Ground-state bootstrap of a circuit of four Josephson junctions on three islands

Superconducting islands 1, 2 and 3 and the ground, 0, are joined by the junctions 1–0 (area 0.5), 2–0, 2–3 and 3–0. A junction of the default area, 1, has capacitance C and Josephson energy 0.5, in units of e²/2C. A further capacitance 2C joins each of 1–2 and 2–3. H = 4nᵀc⁻¹n + V, where c is the capacitance matrix in units of C, nⱼ = −i ∂/∂φⱼ counts Cooper pairs, with no cut-off, and
  V = −0.25 cos φ₁ − 0.5 cos φ₂ − 0.5 cos φ₃ − 0.5 cos(φ₂ − φ₃).
Bound the ground energy E₀ on both sides.

Bounds, including derived ones, are rounded outwards (lower ones down, upper ones up). Gaps and growth factors come from the printed numbers.

Here c = [2.5, −2, 0; −2, 6, −3; 0, −3, 4], so the charging energy is (120n₁² + 128n₁n₂ + 96n₁n₃ + 80n₂² + 120n₂n₃ + 88n₃²)/43. The ground state is invariant under (φ₁, φ₂, φ₃) → (−φ₁, −φ₂, −φ₃). For an angle θ, write i[H, θ] = 2κm with [θ, m] = i, and V′ = i[m, V]. The stationarity of m sin tθ is the recursion 2κt⟨m cos tθ m⟩ = ⟨V′ sin tθ⟩ − ½κt³⟨cos tθ⟩. For instance, at t = 1:
  θ = φ₁: κ = 120/43, m = (15n₁ + 8n₂ + 6n₃)/15, V′ = (15 sin φ₁ + 16 sin φ₂ + 12 sin φ₃ + 4 sin(φ₂ − φ₃))/60
    ⟨m cos θ m⟩ = (645 − 7200⟨cos φ₁⟩ − 645⟨cos 2φ₁⟩ − 688⟨cos(φ₁ + φ₂)⟩ − 516⟨cos(φ₁ + φ₃)⟩ + 516⟨cos(φ₁ − φ₃)⟩ + 688⟨cos(φ₁ − φ₂)⟩ − 172⟨cos(φ₁ + φ₂ − φ₃)⟩ + 172⟨cos(φ₁ − φ₂ + φ₃)⟩)/28800
  θ = φ₂: κ = 80/43, m = 0.8n₁ + n₂ + 0.75n₃, V′ = 0.2 sin φ₁ + 0.5 sin φ₂ + 0.375 sin φ₃ + 0.125 sin(φ₂ − φ₃)
    ⟨m cos θ m⟩ = (860 − 3200⟨cos φ₂⟩ + 215⟨cos φ₃⟩ − 344⟨cos(φ₁ + φ₂)⟩ + 344⟨cos(φ₁ − φ₂)⟩ − 860⟨cos 2φ₂⟩ − 645⟨cos(φ₂ + φ₃)⟩ + 645⟨cos(φ₂ − φ₃)⟩ − 215⟨cos(2φ₂ − φ₃)⟩)/12800

For a real periodic F, H is the local energy ε = (H exp F)/exp F plus a positive form in the operators ∂ⱼ − ∂ⱼF. Take
  F = 0.08 cos φ₁ + 0.2 cos φ₂ + 0.19 cos φ₃ + 0.36 cos(φ₂ − φ₃)
  ∂₁F = −0.08 sin φ₁
  ∂₂F = −0.2 sin φ₂ − 0.36 sin(φ₂ − φ₃)
  ∂₃F = −0.19 sin φ₃ + 0.36 sin(φ₂ − φ₃)
  ε = (−16707 − 2875 cos φ₁ − 18538 cos φ₂ − 15550 cos φ₃ + 960 cos 2φ₁ + 2560 cos(φ₁ + φ₂) + 1824 cos(φ₁ + φ₃) − 1824 cos(φ₁ − φ₃) − 2560 cos(φ₁ − φ₂) + 4000 cos 2φ₂ + 5700 cos(φ₂ + φ₃) − 16250 cos(φ₂ − φ₃) + 3971 cos 2φ₃ + 1152 cos(φ₁ + φ₂ − φ₃) − 1152 cos(φ₁ − φ₂ + φ₃) + 3600 cos(2φ₂ − φ₃) + 4788 cos(φ₂ − 2φ₃) + 7776 cos(2φ₂ − 2φ₃))/107500
A sum of squares proves ε ≥ −0.53, so E₀ ≥ −0.53.

At level L, an operator O combines products of up to L of V's exponentials, and of up to L − 1 with one nⱼ. Every state has ⟨O†O⟩ ≥ 0, and the ground state is stationary and has ⟨O†[H, O]⟩ ≥ 0 too. The least and greatest ⟨H⟩ that they allow bound E₀, by exactly checked semidefinite duals. The gap is from the lower bound to the best trial energy, relative to the energy gained from V, −E₀ ≈ 0.298.

L | operators | lower, from ⟨O†O⟩ alone | lower | upper | gap | seconds
1 | 12 | −0.483 | −0.369 | none | 0.24 | 0.09
2 | 62 | −0.309 | −0.29867 | 1.691 | 0.0011 | 6

Trial states give E₀ ≤ −0.173 (a product state) and E₀ ≤ −0.29833 (all |nⱼ| ≤ 9). The bootstrap's upper bound can't pass about 0.19, the ground energy with n shifted by (0.5, 0.5, 0.5), whose commutators are the same. With constraints left out at level 2:

restriction | lower | distance from the best trial energy grows by
only multiples of one term's angle | −0.2999 | ×4.6
⟨O†[H, O]⟩ ≥ 0 only at level 1, stationarity kept | −0.3069 | ×25
no new operator uses φ₂ | −0.311 | ×37
no new operator uses φ₂ − φ₃ | −0.317 | ×55
no new operator uses φ₃ | −0.310 | ×34

The constraints bound other means too. The last two columns are uncertified.

mean of | certified at level 2, with ⟨H⟩ ≤ the trial energy | an optimum of ⟨O†O⟩ ≥ 0 at level 1 | product state
cos φ₁ | [0.0943, 0.0998] | 0.23 | 0.089
cos φ₂ | [0.350, 0.368] | 0.48 | 0.32
cos(φ₂ − φ₃) | [0.459, 0.481] | 0.56 | 0.094
cos φ₃ | [0.333, 0.349] | 0.46 | 0.30
n₁² | [0.0047, 0.0059] | 0.016 | 0.0040
n₁n₂ | [−0.00158, −0.00068] | −0.011 | 0 within 10⁻⁴
n₃² | [0.143, 0.156] | 0.14 | 0.046

O = −0.1 sin φ₂ + 0.1 sin φ₃ − sin(φ₂ − φ₃) has zero mean, ⟨O[H, O]⟩ ≤ 0.675 and ⟨O²⟩ ≥ 0.507, so E₁ − E₀ ≤ 1.332 (diagonalization gives 1.215). With a flux phase of π on junction 2–3 instead, level 2 and a trial state put E₀ in [−0.18479, −0.18469], higher by at least 0.113. Second-order perturbation theory gives −0.2514, which is provably too high.